Pairing of 48 active electrons in Hückel levels of a truncated icosahedron: quasi-spin bounds

Above a frozen core, the model keeps six levels (g_g+h_g, h_u, t_1u, t_1g, h_g, t_2u) at ε = 0, 0.38, 1.14, 1.38, 2.3, 2.44 (in model units), with room for Ω = 9, 5, 3, 3, 5, 3 time-reversed pairs. All 48 electrons are paired (seniority 0). With p_j pairs in level j, and S₊ = Σ S_j₊ creating a pair in any state,
H = 0.76 p₂ + 2.28 p₃ + 2.76 p₄ + 4.6 p₅ + 4.88 p₆ − G S₊S₋, G = 0.04.
Bound the lowest energy E in this sector.

Bounds are rounded outwards (lower ones down, upper ones up), and the terms that go into them to the safe side. Gaps come from the printed numbers, unless stated otherwise.

The levels are quasi-spins 9/2, 5/2, 3/2, 3/2, 5/2, 3/2, with S_j₊S_j₋ = p_j(Ω_j − p_j + 1). The Fermi sea p = (9, 5, 3, 3, 4, 0) gives E ≤ 37.32 − 0.04·(9·1 + 5·1 + 3·1 + 3·1 + 4·2) = 36.2. The total quasi-spin is ≤ 14, so its Casimir gives S₊S₋ ≤ 24·5 = 120 and E ≥ 37.32 − 0.04·120 = 32.52. The state φ that attains 120 fills each level to 6/7, and has energy (6/7)·56.56 − 4.8 ≤ 43.680.

Schur complement. The state φ draws 24 of 28 places without replacement, so its energy variance is (24·4/27)·[218.5792/28 − (56.56/28)²] ≤ 13.248. Orthogonal to φ the quasi-spin is ≤ 13, so S₊S₋ ≤ 23·4 and H ≥ 37.32 − 0.04·92 = 33.64. The lower root of (43.68 − E)(33.64 − E) = 13.248 gives E ≥ 32.459.

Hole pairs as bosons. The full levels have Σ 2ε_jΩ_j = 56.56, and S₊S₋ = S₋S₊ + 20. Since Ω_j − p_j ≥ S_j₋S_j₊/Ω_j, Cauchy–Schwarz shows that each of the 4 missing pairs takes away at most z, for any z > 4.88 with G Σ Ω_j/(z − 2ε_j) ≤ 1. At z = 5.1568 that sum is 0.04·(9/5.1568 + 5/4.3968 + 3/2.8768 + 3/2.3968 + 5/0.5568 + 3/0.2768) < 1, so E ≥ 56.56 − 0.8 − 4·5.1568 ≥ 35.132.

Cauchy–Schwarz. Here the hole ordering S₊S₋ = S₋S₊ + 20 does better. With weights w = 0.074, 0.0487, 0.0464, 0.057, 0.4494, 0.3245 of sum 1, S₋S₊ ≤ Σ S_j₋S_j₊/w_j, so H ≥ Σ f_j(p_j) − 0.8 with convex f_j:
f₁ = −(0.04/0.074)(p + 1)(9 − p), increments −3.784, −2.703, −1.622, −0.541, …, 4.865
f₂ = 0.76 p − (0.04/0.0487)(p + 1)(5 − p), increments −1.704, −0.061, 1.581, 3.224, 4.867
f₃ = 2.28 p − (0.04/0.0464)(p + 1)(3 − p), increments 1.418, 3.142, 4.866
f₄ = 2.76 p − (0.04/0.057)(p + 1)(3 − p), increments 2.058, 3.462, 4.865
f₅ = 4.6 p − (0.04/0.4494)(p + 1)(5 − p), increments 4.333, 4.511, 4.689, 4.867, 5.045
f₆ = 4.88 p − (0.04/0.3245)(p + 1)(3 − p), increments 4.757, 5.003, 5.250
The 24 smallest increments end at 4.867 (next: 4.867) and give p = (9, 5, 3, 3, 3, 1), so E ≥ 0 + 3.8 + 6.84 + 8.28 + 13.0879 + 4.3869 − 0.8 ≥ 35.594.

Barta. No off-diagonal element of H is positive, so E is at least the least local energy Hψ/ψ of any ψ > 0. With the amplitude Π x_j^p_j on each placement of the 24 pairs, Hψ/ψ = Σ 2ε_j p_j − G[24 + (Σ p_j/x_j)(Σ (Ω_j − p_j) x_j)]. For x = 1, 0.852, 0.557, 0.464, 0.106, 0.0549, the five lowest of the 123 fillings p and the highest are
(9, 5, 3, 3, 1, 3): 38.16 − 0.04·(24 + 90.7989·0.424) ≥ 35.660
(9, 5, 3, 3, 4, 0): 37.32 − 0.04·(24 + 64.456·0.2707) ≥ 35.662
(9, 5, 2, 0, 5, 3): 46 − 0.04·(24 + 120.2739·1.949) ≥ 35.663
(9, 5, 1, 1, 5, 3): 46.48 − 0.04·(24 + 120.6337·2.042) ≥ 35.666
(9, 5, 0, 2, 5, 3): 46.96 − 0.04·(24 + 120.9936·2.135) ≥ 35.667
(7, 5, 3, 3, 5, 1): 46.8 − 0.04·(24 + 90.1049·2.1098) ≥ 38.235
So E ≥ 35.660.

The projected BCS state (S₁₊ + 0.84 S₂₊ + 0.53 S₃₊ + 0.43 S₄₊ + 0.067 S₅₊ + 0.034 S₆₊)²⁴|0⟩/24! has a squared norm of about 1.61×10⁻¹³, the t²⁴ coefficient of (1 + t)⁹ (1 + 0.7056 t)⁵ (1 + 0.2809 t)³ (1 + 0.1849 t)³ (1 + 0.004489 t)⁵ (1 + 0.001156 t)³. It has ⟨p⟩ ≈ 8.98, 4.99, 2.98, 2.97, 3.25, 0.842 and, from unrounded values, Σ 2ε_j⟨p_j⟩ ≤ 37.80787 and ⟨S₊S₋⟩ ≥ 50.0567, so E ≤ 37.80787 − 0.04·50.0567 ≤ 35.8057. Barta's least and greatest local energies Hψ/ψ for a converged ψ > 0 (123 components, 20 ms) give 35.8029 ≤ E ≤ 35.8030, with ⟨p⟩ ≈ 8.98, 4.99, 2.98, 2.97, 3.26, 0.830. That upper bound is a gain of 0.397 on the sea, of which this projected state misses 0.68%.

The column G = 0.04 gives the gap from each lower bound above to 35.8030, as a share of that gain. The other two use their own gains, and retuned, unrounded bounds.
method | G = 0.01 | G = 0.04 | G = 0.16 | time
Casimir | 5553% | 827% | 122% | <1 ms
Schur | 10624% | 842% | 78% | <1 ms
bosons | 166% | 169% | 34% | 0.1 s
Cauchy–Schwarz | 437% | 53% | 26% | 80 ms
Barta | 143% | 36% | 5.2% | 50 ms